The 2pσ level of He⁺ beside an antiproton at R = 8 bohr

An electron in ℝ³ has H = −½Δ − 2/r_A + 1/r_B in atomic units, with A and B fixed 8 apart. In ξ = (r_A+r_B)/8 and η = (r_B−r_A)/8, 2pσ has axial angular momentum m = 0, no node in ξ and one node in η. We enclose the 2pσ eigenvalue E.

Bounds are rounded outwards (lower ones down, upper ones up). Gaps and percentages come from the printed numbers, unless stated otherwise.

At R = 0 the level is the 2p state of charge 1, at −1/8. At large R, 2pσ becomes A's n = 2 parabolic state with n₁ = 0, n₂ = 1, at −1/2. The multipole series −1/2 + 1/R + 3/(2R²) + 3/(2R³) estimates −0.3486, without proof.

With E = −(1/32)p², 2r_Ar_B(H−E) splits into
X = −∂(ξ²−1)∂ + p²(ξ²−1) − 8ξ on ξ > 1 and Y = −∂(1−η²)∂ + p²(1−η²) − 24η on |η| < 1.
Let α be X's lowest eigenvalue, and β Y's second. Both grow with p, and they cancel at the p of 2pσ. So any p and λ with α ≥ λ ≥ −β prove E ≥ −(1/32)p², and the reverse inequalities prove the reverse.

For a lower bound take p = 3.36 and λ = −1.5, and put ν = 8/2p = 25/21 and x = 6.72(ξ−1). Expand in Laguerre functions, f = e^(−x/2) Σ cₖLₖ(x). X is the diagonal 13.44(k+1/2) − ν(ν−1) − 8, plus D†D with D = x d/dx + x/2 − 4/21. D†D is a sum of squares that link neighbouring k. Dropping the squares that reach k ≥ 2 can only lower X + 1.5. It leaves a diagonal tail ≥ 26.8 and this form, exact in the proof and rounded here:
−0.006757c₀² + 13.43c₁² + (0.1905c₀ + c₁)².
Gaussian elimination, here and below on the exact form, gives the pivots 0.0295 (c₀), 13.2 (c₁). Each negative one counts an eigenvalue under λ, and with no negative pivot, α ≥ −1.5.

On series Σ (2l+1)uₗPₗ(η) of Legendre polynomials, Y − 1.5 has the form Σ [(2l+1)(l²+l−25.5)uₗ² + 24(l+1)(uₗ−uₗ₊₁)² + 11.2896(l+1)(l+2)(uₗ−uₗ₊₂)²/(2l+3)]. Dropping the squares that reach l ≥ 9 leaves a tail ≥ 64.5 and this symmetric 9×9 band matrix:
l | diagonal | to l+1 | to l+2 | pivot
0 | 6.026 | −24 | −7.526 | 6.03
1 | 15.05 | −48 | −13.55 | −80.5
2 | 49.38 | −72 | −19.35 | 115
3 | 112.1 | −96 | −25.09 | 84.4
4 | 216.6 | −120 | −30.79 | 80.6
5 | 375.1 | −144 | −36.47 | 82.9
6 | 599.4 | −168 | −42.15 | 96.0
7 | 854.0 | −192 | – | 151
8 | 1025 | – | – | 390
With one negative pivot, β ≥ 1.5 and E ≥ −(1/32)(3.36)² ≥ −0.3528.

For an upper bound keep every square, but set the coefficients with k ≥ 2 or l ≥ 9 to zero, which can only raise α and β. At p = 3.35, λ = −1.49 and ν = 80/67, X + 1.49 gives
−0.04168c₀² + 13.36c₁² + (0.1940c₀ + c₁)² + (−0.8060c₁)²,
which is about −0.0040 at (c₀, c₁) = (1, 0), so α < −1.49. Y − 1.49 gives Σ [(2l+1)(l²+l−25.49)uₗ² + 24(l+1)(uₗ−uₗ₊₁)² + 11.2225(l+1)(l+2)(uₗ−uₗ₊₂)²/(2l+3)]:
l | diagonal | to l+1 | to l+2 | pivot
0 | 5.992 | −24 | −7.482 | 5.99
1 | 15.00 | −48 | −13.47 | −81.1
2 | 49.27 | −72 | −19.24 | 115
3 | 112.0 | −96 | −24.94 | 83.8
4 | 216.4 | −120 | −30.61 | 79.5
5 | 374.8 | −144 | −36.26 | 78.6
6 | 599.1 | −168 | −41.90 | 66.3
7 | 901.4 | −192 | – | −146
8 | 1294 | – | – | 2141
With 2 negative pivots, β < 1.49 and E < −0.3507.

Keeping N Laguerre and L Legendre terms, and tuning p, gives these bounds on E. The spreads are the distances between the two bounds on α, and on β, at the true p.
N | L | α spread | β spread | lower | upper | gap/(−E) | time
0 | 0 | – | – | −6.94 | none | – | 6 ms
2 | 3 | 0.0001 | 25 | −2.95 | −0.09 | 814% | 8 ms
2 | 5 | 0.0001 | 5 | −0.504 | −0.300 | 58% | 10 ms
2 | 7 | 0.0001 | 0.5 | −0.367 | −0.349 | 5.1% | 10 ms
2 | 9 | 0.0001 | 0.006 | −0.35165 | −0.35143 | 0.063% | 7 ms
2 | 11 | 0.0001 | 2×10⁻⁵ | −0.3514589 | −0.3514541 | 0.0014% | 10 ms
3 | 13 | 1×10⁻⁶ | 3×10⁻⁸ | −0.351454649 | −0.351454600 | 1.4×10⁻⁵% | 10 ms
4 | 13 | 3×10⁻⁸ | 3×10⁻⁸ | −0.3514546092 | −0.3514546069 | 6.5×10⁻⁷% | 9 ms
The first row, with no squares, solves 2p + 4/p − 16/p² = 30. With long cuts but one whole group of squares omitted, the bound is −2.07 without 24(1−η) (489% too low), −1.22 without p²(1−η²) (247% too low) and −0.3527 without D†D (0.35% too low). The estimate −0.3486 was 0.81% too high.

Uncertified, the eigenfunctions of X and Y for 2pσ have ⟨ξ⟩ = 1.153, ⟨ξ²⟩ = 1.353, ⟨η⟩ = 0.638 and ⟨η²⟩ = 0.471. So ⟨1/r_A⟩ = (1/4)(1.153 + 0.638)/(1.353 − 0.471) = 0.508, ⟨1/r_B⟩ = (1/4)(1.153 − 0.638)/(1.353 − 0.471) = 0.146. Their unrounded values give ⟨−½Δ⟩ = 0.519 and, by the virial theorem, dE/dR = −0.021.

Changing the number of η nodes from 1, cuts that reach a gap of 0.01% before rounding give:
level | ξ, η nodes | p | N | L | E
1sσ | 0, 0 | 7.7 | 2 | 12 | [−1.8752, −1.8750]
2pσ | 0, 1 | 3.4 | 2 | 10 | [−0.35148, −0.35145]
3dσ | 0, 2 | 1.4 | 3 | 10 | [−0.058790, −0.058788]
4fσ | 0, 3 | 0.88 | 5 | 10 | [−0.024199, −0.024198]
5gσ | 0, 4 | 0.74 | 6 | 10 | [−0.017037, −0.017036]